Cutting planes from counting electrons and coupling spins: some out-of-plane π and unpaired electrons of Fe(CH₃)(CN)₂

Fe(CH₃)(CN)₂, trigonal planar at the metal. Its heavy atoms lie in the yz plane. Bond lengths in Å: Fe–C2 2.00; C6–N7, C8–N9 1.17. We keep 9 electrons in 9 localized ROHF/def2-SVP orbitals of the sextet, and freeze the other 52. Filled in the mean field: 1 = π(C6–N7), 2 = π(C8–N9). Half filled: 3 = dxz(Fe), 4 = d(Fe), 5 = dxy(Fe), 6 = dyz(Fe), 7 = σ*(Fe–C2). Empty: 8 = π*(C6–N7), 9 = π*(C8–N9).

H = Σ h_pq E_pq + ½ Σ (pq|rs)(E_pq E_rs − δ_qr E_ps), where E_pq = a_p†a_q + b_p†b_q, and a and b annihilate up and down electrons. Our bounds are for this finite model, defined by these rounded integrals, with h_pq = h_qp, (pq|rs) = (qp|rs) = (rs|pq) and all others zero. Repulsion integrals under 8 were replaced by their mean field. All energies are in millihartree.
h11 = −2319, h22 = −2319, h33 = −5145, h44 = −5093, h55 = −5130, h66 = −4956, h77 = −4656, h88 = −1977, h99 = −1977, h13 = 212, h14 = −35, h15 = 116, h18 = −211, h23 = −212, h24 = −35, h25 = 116, h29 = −211, h38 = −105, h39 = 105, h47 = −18, h48 = −4, h49 = −4, h57 = 1, h58 = −65, h59 = −65, h89 = −10
(11|11) = 504, (11|22) = 123, (11|33) = 218, (11|44) = 214, (11|55) = 214, (11|66) = 219, (11|77) = 212, (11|88) = 517, (11|99) = 124, (22|22) = 504, (22|33) = 218, (22|44) = 214, (22|55) = 214, (22|66) = 219, (22|77) = 212, (22|88) = 124, (22|99) = 517, (33|33) = 962, (33|44) = 900, (33|55) = 891, (33|66) = 853, (33|77) = 782, (33|88) = 226, (33|99) = 226, (44|44) = 940, (44|55) = 897, (44|66) = 836, (44|77) = 771, (44|88) = 222, (44|99) = 222, (55|55) = 966, (55|66) = 853, (55|77) = 791, (55|88) = 222, (55|99) = 222, (66|66) = 891, (66|77) = 784, (66|88) = 228, (66|99) = 228, (77|77) = 761, (77|88) = 220, (77|99) = 220, (88|88) = 558, (88|99) = 126, (99|99) = 558
(18|18) = 151, (29|29) = 151, (34|34) = 26, (35|35) = 37, (36|36) = 36, (37|37) = 32, (45|45) = 28, (46|46) = 41, (47|47) = 36, (56|56) = 36, (57|57) = 32, (67|67) = 18
(11|13) = 24, (11|15) = 13, (11|18) = −32, (11|29) = 14, (11|38) = −11, (22|18) = 14, (22|23) = −24, (22|25) = 13, (22|29) = −32, (22|39) = 11, (33|13) = −52, (33|14) = 8, (33|15) = −26, (33|18) = 43, (33|23) = 52, (33|24) = 8, (33|25) = −26, (33|29) = 43, (33|38) = 35, (33|39) = −35, (33|47) = 22, (33|58) = 17, (33|59) = 17, (44|13) = −48, (44|14) = 9, (44|15) = −26, (44|18) = 44, (44|23) = 48, (44|24) = 9, (44|25) = −26, (44|29) = 44, (44|38) = 32, (44|39) = −32, (44|47) = 8, (44|58) = 18, (44|59) = 18, (55|13) = −47, (55|14) = 9, (55|15) = −29, (55|18) = 43, (55|23) = 47, (55|24) = 9, (55|25) = −29, (55|29) = 43, (55|38) = 31, (55|39) = −31, (55|47) = −12, (55|58) = 19, (55|59) = 19, (66|13) = −44, (66|14) = 8, (66|15) = −24, (66|18) = 45, (66|23) = 44, (66|24) = 8, (66|25) = −24, (66|29) = 45, (66|38) = 30, (66|39) = −30, (66|47) = 10, (66|58) = 17, (66|59) = 17, (77|13) = −40, (77|15) = −22, (77|18) = 40, (77|23) = 40, (77|25) = −22, (77|29) = 40, (77|38) = 27, (77|39) = −27, (77|58) = 15, (77|59) = 15, (88|13) = 24, (88|15) = 13, (88|18) = −33, (88|29) = 15, (88|38) = −12, (99|18) = 15, (99|23) = −24, (99|25) = 13, (99|29) = −33, (99|39) = 12
(13|18) = −11, (18|38) = 13, (23|29) = 11, (29|39) = −13, (34|56) = 9, (35|46) = −18, (36|45) = 8, (36|57) = 13, (37|56) = −15, (45|57) = 9

How far can a lower bound on the energy E of the lowest sextet be raised by linear inequalities that can be derived by hand, with no new matrix conditions? The variational 2-RDM (two-electron reduced density matrix) lower bound, or bootstrap, is a semidefinite program. Its unknowns are the one- and two-body moments (expectation values), and it minimizes ⟨H⟩ under conditions that the true state meets. The moments that it finds, the minimizer, need not be those of any state. They can be taken real, and averaged over spin rotations. For an open shell, averaging over rotations makes the program smaller but the bound weaker. We start with the sum rules ⟨N⟩ = 9, ⟨E_pq N⟩ = 9⟨E_pq⟩ and ⟨S²⟩ = 35/4, and with ⟨O†O⟩ ≥ 0 for every O that removes two electrons (the P condition), adds two (Q) or moves one (G). At each step we try several further conditions, and keep the cheapest that gains at least half as much as the best.

For orbital 1, say, α1 = a1†a1, β1 = b1†b1, α1′ = 1 − α1, S1 is its spin, and s1 and d1 project on single and double occupation. A configuration lists the number of electrons in each orbital. The upper bound comes from a trial state, here the lowest sextet eigenvector, at −20467.505. Its main configurations, with their weights rounded down, are 221111100 93.6%, 021111120 3.0%, 201111102 3.0%, 001111122 0.09%, 022111110 0.04%, 202111101 0.04%. Numbers are computed in floating point unless they are called proved. Proved bounds are rounded outwards. Unproved energies and gains can be off by 1 in their last digit, as we round them so that they add up. Working uses the printed numbers, an expectation value given without working uses the unrounded moments, and a 0 may be a small number rounded.

Step 1. P, Q and G give −20472.538, which leaves a gap of 5.033. We show a few of the moments, rounded, in units of 10⁻⁴. We mostly pick ones that differ a lot from the trial state's, or that a test below depends on.
moment | meaning | trial state | minimizer
S1·S3 | spin correlation of π(C6–N7) and dxz(Fe) | 0 | −336
S1·S5 | spin correlation of π(C6–N7) and dxy(Fe) | 1 | −179
S2·S3 | spin correlation of π(C8–N9) and dxz(Fe) | 0 | −336
S2·S5 | spin correlation of π(C8–N9) and dxy(Fe) | 1 | −179
S7·S8 | spin correlation of σ*(Fe–C2) and π*(C6–N7) | 1 | 163
E31 | an electron from π(C6–N7) to dxz(Fe) | −139 | −281
E32 | an electron from π(C8–N9) to dxz(Fe) | 139 | 281
Against the trial state, the minimizer changes the terms of H that move no electrons by +14.44. Among the others, it saves most on moving an electron from π(C6–N7) to dxz(Fe) (−3.24), then an electron from π(C8–N9) to dxz(Fe) (−3.24), then a pair from π(C6–N7) to π*(C6–N7) (−2.64).

To find the numbered tests, we scan thousands of simple inequalities at the minimizer, and pick a few that it breaks, favouring short ones with a large estimated gain.

(1) Let T = S1 + S2 + S3, the spin of π(C6–N7), π(C8–N9) and dxz(Fe), and X = s3 − s1 − s2. If just 3 is singly occupied, X = 1 and a spin is left over, so T² ≥ ¾. Otherwise X ≤ 0. So T² ≥ ¾X.
⟨T² − ¾X⟩ = ⟨(3/2) s1 + (3/2) s2 + 2 S1·S2 + 2 S1·S3 + 2 S2·S3⟩ = (3/2)(118) + (3/2)(118) + 2(14) + 2(−336) + 2(−336) = −962, which is impossible. The trial state gives 15.4.

(2) W = 2 S2·S3 + S2·S5 vanishes unless π(C8–N9) has an unpaired electron. If only orbital 3 has one too, W ≥ −3/2, and if only 5 has, W ≥ −¾. If both have, W is ¾ in the quartet and −¾ ± ½√3 in the doublets. So, rounding down, W ≥ −(13/8) s2.
⟨(13/8) s2 + 2 S2·S3 + S2·S5⟩ = (13/8)(118) + 2(−336) + (−179) ≈ −659, which is impossible. The trial state gives 9.4.

(3) X = β1′ + α3 + α9 − α1′ − α2′ takes integer values, so X(X − 1) ≥ 0.
⟨½X(X − 1)⟩ = ⟨α1′ + α2′ − α1′β1′ + α1′α2′ − β1′α2′ − α1′α3 + β1′α3 − α1′α9 + β1′α9 − α2′α3 − α2′α9 + α3α9⟩ = 421 + 421 − 362 + 28 − 19 − 329 + 105 − 26 + 33 − 329 − 370 + 139 = −288, which is impossible. The trial state gives 3.

A condition's cost is its number of Lagrange multipliers: one for an equation or inequality, and r(r + 1)/2 for each spin block with r rows, which makes 10044 for P, Q and G. Its gain is the rise in the bound when we add it and solve again.
condition | cost | gain
(1) alone | 1 | 0.652
(2) alone | 1 | 0.487
(3) alone | 1 | 0.706
(1), (2) and (3) | 3 | 1.048
(1) for every choice of orbitals | 252 | 1.312
We keep (3) alone, and the gap falls to 4.327.

Step 2.
moment | meaning | trial state | minimizer
S1·S5 | spin correlation of π(C6–N7) and dxy(Fe) | 1 | −332
S1·S6 | spin correlation of π(C6–N7) and dyz(Fe) | 1 | 184
S2·S3 | spin correlation of π(C8–N9) and dxz(Fe) | 0 | −287
S3·S8 | spin correlation of dxz(Fe) and π*(C6–N7) | 0 | −284
E32 | an electron from π(C8–N9) to dxz(Fe) | 139 | 283

(4) W = S1·S5 − S1·S6 vanishes unless π(C6–N7) has an unpaired electron. If only orbital 5 has one too, W ≥ −¾, and if only 6 has, W ≥ −¼. If both have, W is 0 in the quartet and ±½√3 in the doublets. So, rounding down, W ≥ −⅞ s1.
⟨⅞ s1 + S1·S5 − S1·S6⟩ = ⅞(162) + (−332) − 184 ≈ −374, which is impossible. The trial state gives 4.2.

(5) While dyz(Fe) holds one electron, the other orbitals have spin 2 or 3, to make 5/2 in all. Then S6·S = ½(S² + S6² − (S − S6)²) is 7/4 or −5/4. So S6·S ≤ (7/4) s6.
⟨S6·S⟩ = ⟨¾ s6 + S1·S6 + S2·S6 + S3·S6 + S4·S6 + S5·S6 + S6·S7 + S6·S8 + S6·S9⟩ = ¾(9983) + 184 + 130 + 2480 + 2478 + 2483 + 2490 + 106 + 152 ≈ 17990
⟨(7/4) s6 − S6·S⟩ = (7/4)(9983) − 17990 ≈ −520, which is impossible. The trial state gives 0.

(6) The spin of dxz(Fe) can couple to π*(C6–N7) only while that holds one electron, and S3·S8 is −¾ in a singlet and ¼ in a triplet. So S3·S8 ≥ −¾ s8.
⟨¾ s8 + S3·S8⟩ = ¾(50) + (−284) = −246.5, which is impossible. The trial state gives 4.6.

A triangle inequality says that the probabilities of an occupation pattern on three spin orbitals and of its opposite have a nonnegative sum.
condition | cost | gain
(4) alone | 1 | 0.133
(5) alone | 1 | 0.178
(6) alone | 1 | 0.208
(1) alone | 1 | 0.084
(4), (5) and (6) | 3 | 0.362
(5) for every choice of orbitals | 9 | 1.311
(6) for every choice of orbitals | 72 | 0.670
(1) for every choice of orbitals | 252 | 0.636
all triangle inequalities | 1632 | 1.243
The last addition has cut the gain of (1) from 0.652 to 0.084. We keep (5) for every choice of orbitals, and the gap falls to 3.016.

Step 3.
moment | meaning | trial state | minimizer
S1·S6 | spin correlation of π(C6–N7) and dyz(Fe) | 1 | 106
S2·S6 | spin correlation of π(C8–N9) and dyz(Fe) | 1 | 108
S3·S9 | spin correlation of dxz(Fe) and π*(C8–N9) | 0 | 91
S6·S9 | spin correlation of dyz(Fe) and π*(C8–N9) | 1 | −87
E32 | an electron from π(C8–N9) to dxz(Fe) | 139 | 294

(7) The spin of dxz(Fe) can couple to π*(C8–N9) only while that holds one electron. So S3·S9 ≤ ¼ s9.
⟨¼ s9 − S3·S9⟩ = ¼(23) − 91 ≈ −85, which is impossible. The trial state gives 1.4.

(8) Let T = S1 + S2 + S3 + S5, the spin of π(C6–N7), π(C8–N9), dxz(Fe) and dxy(Fe), and R = S − T. They must couple to spin 5/2, so T·S = ½(S² + T² − R²) is 0 if T² = 0, and otherwise has these ranges: T² = ¾, −5/4 to 7/4; T² = 2, −5/2 to 7/2; T² = 15/4, −15/4 to 21/4; T² = 6, −5 to 7. So 3 + 2 T² − 2 T·S ≥ 0.
⟨T·R⟩ = ⟨S1·S4 + S1·S6 + S1·S7 + S1·S8 + S1·S9 + S2·S4 + S2·S6 + S2·S7 + S2·S8 + S2·S9 + S3·S4 + S3·S6 + S3·S7 + S3·S8 + S3·S9 + S4·S5 + S5·S6 + S5·S7 + S5·S8 + S5·S9⟩ = −33 + 106 + 97 + 1 + 2 + (−8) + 108 + 102 + (−1) + 1 + 2476 + 2488 + 2486 + 70 + 91 + 2484 + 2490 + 2489 + 69 + 65 = 15583
With T·S = T² + T·R, ⟨3 + 2 T² − 2 T·S⟩ = ⟨3 − 2 T·R⟩ = 30000 − 2(15583) = −1166, which is impossible. The trial state gives 11.5.

(9) The spin of π*(C8–N9) can't pair fully with d(Fe), dyz(Fe) and σ*(Fe–C2) at once. They have spin j ≤ 3/2, and its product with a spin ½ is at least −(j + 1)/2. So S9·(S4 + S6 + S7) ≥ −(5/4) s9.
⟨(5/4) s9 + S4·S9 + S6·S9 + S7·S9⟩ = (5/4)(23) + 24 + (−87) + (−80) ≈ −114, which is impossible. The trial state gives 11.9.

condition | cost | gain
(7) alone | 1 | 0.066
(8) alone | 1 | 0.226
(9) alone | 1 | 0.053
(7), (8) and (9) | 3 | 0.233
(7) for every choice of orbitals | 72 | 0.314
(6) for every choice of orbitals | 72 | 0.159
all triangle inequalities | 1632 | 0.283
We keep (8) alone, and the gap falls to 2.790.

Step 4.
moment | meaning | trial state | minimizer
d8 | π*(C6–N7) doubly occupied | 316 | 342
S4·S8 | spin correlation of d(Fe) and π*(C6–N7) | 1 | 114
S4·S9 | spin correlation of d(Fe) and π*(C8–N9) | 1 | 114
S6·S8 | spin correlation of dyz(Fe) and π*(C6–N7) | 1 | −55
E81² | a pair from π(C6–N7) to π*(C6–N7) | −3482 | −3608
Against the trial state, the minimizer changes the terms of H that move no electrons by +8.37. Among the others, it saves most on moving a pair from π(C6–N7) to π*(C6–N7) (−1.90), then a pair from π(C8–N9) to π*(C8–N9) (−1.90), then an electron from π(C6–N7) to dxz(Fe) (−1.64).

(10) The spin of π*(C6–N7) can't pair fully with dxy(Fe), dyz(Fe) and σ*(Fe–C2) at once. They have spin j ≤ 3/2. So S8·(S5 + S6 + S7) ≥ −(5/4) s8.
⟨(5/4) s8 + S5·S8 + S6·S8 + S7·S8⟩ = (5/4)(19) + (−31) + (−55) + (−47) ≈ −109, which is impossible. The trial state gives 11.8.

(11) X = α4 + β8 + β9 − α8 − α9 takes integer values, so X(X − 1) ≥ 0.
⟨½X(X − 1)⟩ = ⟨α8 + α9 − α4α8 + α4β8 − α4α9 + α4β9 − α8β8 + α8α9 − β8α9 − α8β9 + β8β9 − α9β9⟩ = 351 + 351 − 207 + 131 − 207 + 131 − 342 + 33 − 32 − 32 + 33 − 342 = −132, which is impossible. The trial state gives 4.

(12) W = S5·S9 − 2 S4·S9 vanishes unless π*(C8–N9) has an unpaired electron. If only orbital 5 has one too, W ≥ −¾, and if only 4 has, W ≥ −½. If both have, W is −¼ in the quartet and ¼ ± ½√7 in the doublets. So, rounding down, W ≥ −(9/8) s9.
⟨(9/8) s9 + S5·S9 − 2 S4·S9⟩ = (9/8)(19) + (−31) − 2(114) ≈ −238, which is impossible. The trial state gives 5.3.

condition | cost | gain
(10) alone | 1 | 0.021
(11) alone | 1 | 0.047
(12) alone | 1 | 0.024
(7) for every choice of orbitals | 72 | 0.102
(11) for every choice of orbitals | 252 | 0.061
all triangle inequalities | 1632 | 0.098
We keep (7) for every choice of orbitals, and the gap falls to 2.688.

In one more step we solve with 4 conditions, but the one that we would keep narrows the gap by under 1%. We stop without it.

Erdahl's T1 condition is ⟨O†O + OO†⟩ ≥ 0 for any sum O of products of three annihilators. The three-body terms cancel. T2 is like T1, but for products of a creator followed by two annihilators. T2′ extends T2 by letting each of its two squares add its own single annihilators, on any of the same orbitals, to O.
These four additions cost 83, and close 47% of the gap. Leaving out each addition in turn would lose 0.000, 0.106, 0.014 and 0.102. So (3) could now be dropped. For comparison, P, Q and G would leave 0.203 with all of T1 at a cost of 32490, or 0.043 with all of T2′ at a cost of 332028. On top of all of T2′, our inequalities would add next to nothing.

For the member of the multiplet with Sz = S, which S₊ annihilates, instead of the average over rotations, P, Q and G alone would cost 29151 and leave an energy gap of 0.029.

For the conditions that we kept, the Lagrange multipliers write H as a constant plus terms with nonnegative expectation values (a sum-of-squares certificate, too long to print). Rounding them and the trial state, checking in exact arithmetic and rounding the result outwards proves −20470.194 ≤ E ≤ −20467.505.
Evaluating the certificate in the trial state shows where the remaining gap is, rounded so as to add up: 0.258 in P, 0.662 in Q, 1.762 in G, 0.005 in (8) and 0.001 in (7) for every choice of orbitals. The other conditions have under 0.001 each.